The mixture A₂B in a three-dimensional trap, with Coulomb forces

Two bosons A of mass 1 and one particle B of mass 4 move in ℝ³, each with p²/2m + ½mx² (ħ = ω = 1). A pair at distance r has V = 0.25/r for AA and V = 0.5/r for AB. E is the ground-state energy.

Bounds, including those on the pairs' levels, are rounded outwards (lower ones down, upper ones up). The gap and its percentage come from the printed numbers.

The total mass is 2 + 4 = 6. Post's identity makes H − 3/2 a sum of pair terms ½wp² + ½kr² + V, with k = mm′/6 and w = (m + m′)²/(6mm′). Bazley's projection certifies their levels.
pair | number | k | w | √(wk) | first order | level ≥
AA | 1 | 1/6 | 2/3 | 0.3333 | 0.5000 + 0.1995 | 0.6863
AB | 2 | 2/3 | 25/24 | 0.8333 | 1.2500 + 0.5046 | 1.7210
So E ≥ 1.5 + 0.6863 + 2 × 1.7210 = 5.6283.

The internal kinetic energy of A₂ can be reshared, since any normalized mix of pᵢ − P/N, pⱼ − P′/N′ and two species' relative momentum is conjugate to r, with P and P′ their total momenta. A share s from N bosons of total mass M gives like pairs w = 4s/M, and n unlike pairs √w = Σ√(s(N − 1)²/Mn) + √((M + M′)²/6MM′n). A gives 0.33 (was 1/3) to AA and 0.67 (was 2/3) to AB (0.28 s to optimize).
pair | w, rounded down | √(wk) | first order | level ≥
AA | 0.33 × 2 ≥ 0.66000 | 0.33166 | 0.4975 + 0.2000 | 0.6841
AB | [√(0.67 × 1/4) + √(3/8)]² ≥ 1.0437 | 0.8341 | 1.2512 + 0.5044 | 1.7220
Now E ≥ 1.5 + 0.6841 + 2 × 1.7220 = 5.6281.

From above take exp(−½Σar²), with a = 0.14 for AA and 0.56 for AB. A pair has ⟨r²⟩ = (3/2)R and ⟨1/r⟩ = 2/√(πR), where R is its resistance in a network of conductances a. Modes within A have stiffness 2 × 0.14 + 1 × 0.56 = 0.84. Energies are rounded up.
pair | R | (3/4)a(1/m + 1/m′) | (3/4)kR | ⟨V⟩ | all such pairs
AA | 2/0.84 ≈ 2.38095 | 0.21000 | 0.29762 | 0.18282 | 0.69044
AB | (1/2)/0.84 + 1/1.120 ≈ 1.4881 | 0.52500 | 0.74405 | 0.46250 | 3.46310
With the centre of mass, E ≤ 5.6536.

So 5.6283 ≤ E ≤ 5.6536. The gap 0.0253 is 2.3% of the trial state's Σ|⟨V⟩| = 1.11, and resharing left a wider one, 0.0255, with its rounded shares and levels. Gaussians of the unrounded widths overshoot the reshared levels by totals of 0.0042 for AA and 0.0212 for AB, leaving 0.0001 for the trial state's extra kinetic energy and rounding.

Scaling every V gives:
V for AB | A's share to AB | Post | reshared | upper
0.1/r | 0.67 | 4.738 | 4.738 | 4.740
2/r | 0.67 | 8.360 | 8.360 | 8.637